Bounds on the magnetization curve of the spin-1/2 Heisenberg antiferromagnet on a modulated diamond lattice, J = (1, 1/3, 1/3, 1/4)

Spins 1/2 sit on an infinite diamond lattice with a periodic pattern of couplings. Its 3D cell has six sites (A1, A2, B1, B2, C1, C2), and B1(−1,0,0) is B1 shifted by (−1,0,0) cells. Each cell's twelve bonds form four symmetry classes:
class 1, J₁ = 1: A1–B1, A1–B1(−1,0,0), A2–B2, A2–B2(−1,0,0) (making chains)
class 2, J₂ = 1/3: A1–C1, A1–C1(0,−1,0), A2–C2, A2–C2(0,1,0) (making chains)
class 3, J₃ = 1/3: B1–B2, B1–B2(0,−1,0) (making chains)
class 4, J₄ = 1/4: C1–C2(0,0,−1), C1–C2(−1,0,−1) (making chains)
H = Σ J Sᵢ·Sⱼ − h Σ Sᶻᵢ counts each bond once, with ħ = 1. Bound the ground-state energy per site e at every h ≥ 0, and the field h* at which all spins become polarized.

Decimal bounds and ranges are rounded outwards (lower ends down, upper ends up). Gaps and the trial energy's size come from the rounded bounds.

Let c₁, c₂, c₃, c₄ be the mean of ⟨S·S⟩ over each class, and m that of ⟨Sᶻ⟩, which by site letter is m = (1/3)m(A) + (1/3)m(B) + (1/3)m(C). Then e = (2/3)c₁ + (2/9)c₂ + (1/9)c₃ + (1/12)c₄ − hm. A piece with total spin T has Tᶻ ≤ T, so any rising line under its levels, plotted against T, is an operator inequality in Tᶻ. Averaged over the piece's symmetry copies, it holds for these means in any state. S₁, S₂, … are a piece's spins as listed, and a sum of spins shares its letter with its quantum number.

The bond A1–B1 has levels −3/4, 1/4 at T = 0, 1, so c₁ ≥ max[−3/4, m(A) + m(B) − 3/4].
The bond A1–C1 likewise gives c₂ ≥ max[−3/4, m(A) + m(C) − 3/4].
The bond B1–B2 likewise gives c₃ ≥ max[−3/4, 2m(B) − 3/4].
The bond C1–C2(0,0,−1) likewise gives c₄ ≥ max[−3/4, 2m(C) − 3/4].
(a) On the three-arm star {A1, B1, C1, B1(−1,0,0)}, K = S₂+S₃+S₄ and T = S₁+K give S₁·K = (1/2)T(T+1) − (1/2)K(K+1) − 3/8. Its lowest level for each T is −3/4, −5/4, 3/4 at T = 0, 1, 2, and Tᶻ averages to m(A) + 2m(B) + m(C). So
  2c₁ + c₂ ≥ max[−5/4, 2m(A) + 4m(B) + 2m(C) − 13/4].
(b) The three-arm star {B1, A1, B2, A1(1,0,0)} has the levels of (a), and Tᶻ averages to 2m(A) + 2m(B). So
  2c₁ + c₃ ≥ max[−5/4, 4m(A) + 4m(B) − 13/4].
(c) On the two-arm star {A1, C1, C1(0,−1,0)}, K = S₂+S₃ and T = S₁+K give S₁·K = (1/2)T(T+1) − (1/2)K(K+1) − 3/8. Its lowest level for each T is −1, 1/2 at T = 1/2, 3/2, and Tᶻ averages to m(A) + 2m(C). So
  2c₂ ≥ max[−1, (3/2)m(A) + 3m(C) − 7/4].

Minimizing e under these, with c₁ ≤ 1/4, c₂ ≤ 1/4, c₃ ≤ 1/4, c₄ ≤ 1/4, |m(A)| ≤ 1/2, |m(B)| ≤ 1/2 and |m(C)| ≤ 1/2, gives a broken line:
h | optimal c₁, c₂, c₃, c₄ | optimal m(A), m(B), m(C) | e ≥
0 to 2/3 | −3/8, −1/2, −1/2, −3/4 | 1/4, 1/8, 0 | −23/48 − (1/8)h
2/3 to 7/8 | −9/20, −7/20, −7/20, −3/20 | 1/10, 1/5, 3/10 | −103/240 − (1/5)h
7/8 to 7/3 | −15/28, −5/28, −5/28, 1/4 | −1/14, 2/7, 1/2 | −19/48 − (5/21)h
7/3 to 8/3 | −1/4, 1/4, −3/4, 1/4 | 1/2, 0, 1/2 | −25/144 − (1/3)h
above 8/3 | 1/4, 1/4, 1/4, 1/4 | 1/2, 1/2, 1/2 | 13/48 − (1/2)h
As e is concave in h, and its slope is at least −1/2, only the corners need proof, each by a positive combination of the inequalities:
  h = 0: e = (1/12)c₄ + (2/9)(2c₁ + c₂) + (1/9)(2c₁ + c₃) ≥ −1/16 − 5/18 − 5/36 = −23/48
  h = 2/3: e = (1/6)(c₁ − m(A) − m(B)) + (1/18)(c₂ − m(A) − m(C)) + (1/36)(c₃ − 2m(B)) + (1/12)(c₄ − 2m(C)) + (1/6)(2c₁ + c₂) + (1/12)(2c₁ + c₃) ≥ −1/8 − 1/24 − 1/48 − 1/16 − 5/24 − 5/48 = −9/16
  h = 7/8: e = (11/48)(c₁ − m(A) − m(B)) + (1/32)(c₃ − 2m(B)) + (1/12)(c₄ − 2m(C)) + (5/36)(2c₁ + c₂) + (23/288)(2c₁ + c₃) + (1/48)(4c₂ − 3m(A) − 6m(C)) ≥ −11/64 − 3/128 − 1/16 − 25/144 − 115/1152 − 7/96 = −29/48
  h = 7/3: e = (5/18)(−m(C)) + (11/18)(c₁ − m(A) − m(B)) + (1/12)(c₃ − 2m(B)) + (1/12)(c₄ − 2m(C)) + (1/36)(2c₁ + c₃) + (1/18)(4c₂ − 3m(A) − 6m(C)) ≥ −5/36 − 11/24 − 1/16 − 1/16 − 5/144 − 7/36 = −137/144
  h = 8/3: e = (1/2)(−m(C)) + (2/3)(c₁ − m(A) − m(B)) + (2/9)(c₂ − m(A) − m(C)) + (1/9)(c₃ − 2m(B)) + (1/12)(c₄ − 2m(C)) ≥ −1/4 − 1/2 − 1/6 − 1/12 − 1/16 = −17/16

Trial states give upper bounds. In the cone state the spins have azimuth 0° at A1, 180° at A2, 180° at B1, 0° at B2, 180° at C1, 0° at C2 in every cell, and one polar angle θ. So e ≤ −(13/48) sin²θ + (13/48) cos²θ − (1/2)h cos θ, which is least at cos θ = (6/13)h, up to 1.
State 1 has A1, B2 and C2 down and the rest up: c₁ = −1/4, c₂ = −1/4, c₃ = −1/4, c₄ = −1/4 and m = 0, so e ≤ −13/48.
State 2 has all spins up: c₁ = 1/4, c₂ = 1/4, c₃ = 1/4, c₄ = 1/4 and m = 1/2, so e ≤ 13/48 − (1/2)h.

The pieces are added one at a time below. Gaps are relative to 0.270, the size of the trial energy at h = 0. The last column is what the inequalities allow once e is at most the trial energy, before that is rounded.
h | e ≥ from bonds | with (a) | with (b) | with (c) | e ≤ | gap | m over its saturated value
0 | −0.813 | −0.591 | −0.480 | −0.480 | −0.270 (state 1) | 78% | ≤ 0.59
0.5 | −0.813 | −0.591 | −0.542 | −0.542 | −0.299 (cone) | 90% | ≤ 0.71
1 | −0.813 | −0.693 | −0.646 | −0.634 | −0.386 (cone) | 92% | ≤ 0.82
1.5 | −0.869 | −0.804 | −0.771 | −0.753 | −0.530 (cone) | 83% | 0.06 to 0.92
2 | −0.952 | −0.915 | −0.896 | −0.873 | −0.732 (cone) | 52% | 0.25 to 1.00
2.5 | −1.035 | −1.026 | −1.021 | −1.007 | −0.979 (state 2) | 10% | 0.46 to 1.00

Above h = 8/3 the lower bound equals the polarized state's energy, so h* ≤ 8/3. The cone is lower than that state up to h = 13/6. Small tilts εu, with u = −5, 5, 6, −6, 1, −1 on A1, A2, B1, B2, C1, C2, do better. As Σ(uᵢ − uⱼ)² is 484, 144, 288 and 8 by class, they change a cell's energy by ε²/2 times hΣSᵢuᵢ² − ΣJSᵢSⱼ(uᵢ − uⱼ)² = 62h − 315/2, which is negative for h < 315/124. So 2.540 ≤ h* ≤ 2.667.